A two-dimensional donor in a magnetic field, with a flux line: moment bounds

In effective atomic units H = ½(p + A)² − 1/r in the continuum plane, with A_φ = r + 0.5/r and no spin. Enclose E, the lowest level that goes as e^(imφ) with m = −3 and vanishes at the origin.

Bounds are rounded outwards (lower ones down, upper ones up). Gaps and percentages come from the printed numbers.

The radial potential is 3.125/r² − 1/r − 2.5 + ½r². Without the charge, the lowest radial function is g = r^(5/2) exp(−½r²), at 1. Write E = 1 − b. Then b > 0, and dropping the r² term gives b ≤ 32/9.

The true radial function ψ is positive, so μⱼ = ∫rʲgψ dr are moments of a positive measure. Testing the equation against rʲg gives (b + j)μⱼ₊₁ = μⱼ + ½j(j + 5)μⱼ₋₁. From μ₀ = 1,
  μ₁ = 1/b
  μ₂ = (μ₁ + 3μ₀)/(b + 1) = (1 + 3b)/[b(1 + b)]
  μ₃ = (μ₂ + 7μ₁)/(b + 2) = (8 + 10b)/[b(1 + b)(2 + b)]
  μ₄ = (μ₃ + 12μ₂)/(b + 3) = (32 + 94b + 36b²)/[b(1 + b)(2 + b)(3 + b)]
  μ₅ = (μ₄ + 18μ₃)/(b + 4) = (464 + 778b + 216b²)/[b(1 + b)(2 + b)(3 + b)(4 + b)]
  μ₆ = (μ₅ + 25μ₄)/(b + 5) = (3664 + 10978b + 6166b² + 900b³)/[b(1 + b)(2 + b)(3 + b)(4 + b)(5 + b)]

So every Hankel determinant of the moments is positive. Each is cleared of positive factors here, and solved within the interval left so far.
  μ₀μ₂ − μ₁²: −1 + 3b² > 0, so b ≥ 0.57735.
  μ₁μ₃ − μ₂²: 6 + 5b − 14b² − 9b³ > 0, so b ≤ 0.68363.
  3×3, from μ₀ to μ₄: 20 − 16b − 201b² − 90b³ + 360b⁴ + 350b⁵ + 81b⁶ > 0, so b ≥ 0.61546.
  3×3, from μ₁ to μ₅: 1184 + 4500b + 4036b² − 6405b³ − 16821b⁴ − 13501b⁵ − 4529b⁶ − 540b⁷ > 0, so b ≤ 0.62002.
  4×4, from μ₀ to μ₆: 60160 + 415712b + 687104b² − 1053572b³ − 4370820b⁴ − 3563339b⁵ + 2963248b⁶ + 7903285b⁷ + 6743502b⁸ + 3076191b⁹ + 797088b¹⁰ + 110307b¹¹ + 6318b¹² > 0, so b ≥ 0.61763.

To illustrate, take b a little off the final result. At b = 0.61, μ₁ to μ₄ are 1.63934, 2.88158, 5.50076 and 11.1024, and the matrix from μ₀ has pivots 1.00, 0.194 and −0.31. At b = 0.63, μ₁ to μ₅ are 1.58730, 2.81430, 5.29483, 10.7621 and 22.9091, and the matrix from μ₁ has pivots 1.59, 0.305 and −0.94. So both are excluded.

Exact root isolation continues this, with abs(b) taken at the last upper bound:
last moment | degree in b | b ≥ | b ≤ | gap/abs(b) | seconds
μ₂ | 2 | 0.5 | 3.6 | 5.0 | 0.006
μ₃ | 3 | 0.57 | 0.69 | 0.19 | 0.004
μ₄ | 6 | 0.615 | 0.684 | 0.11 | 0.002
μ₅ | 7 | 0.6154 | 0.6201 | 0.0076 | 0.003
μ₆ | 12 | 0.6176 | 0.6201 | 0.0040 | 0.005
μ₇ | 14 | 0.61763 | 0.61788 | 4.0e-4 | 0.008
μ₈ | 20 | 0.61776 | 0.61788 | 1.9e-4 | 0.01
μ₉ | 22 | 0.617763 | 0.617778 | 2.4e-5 | 0.02
μ₁₀ | 30 | 0.6177714 | 0.6177777 | 1.0e-5 | 0.03
μ₁₁ | 33 | 0.61777143 | 0.61777231 | 1.4e-6 | 0.04
μ₁₂ | 42 | 0.61777193 | 0.61777231 | 6.2e-7 | 0.1
So 0.38222769 ≤ E ≤ 0.38222807. First-order theory gives b ≈ Γ(3)/Γ(7/2) ≈ 0.6018, which understates the binding by 2.6%.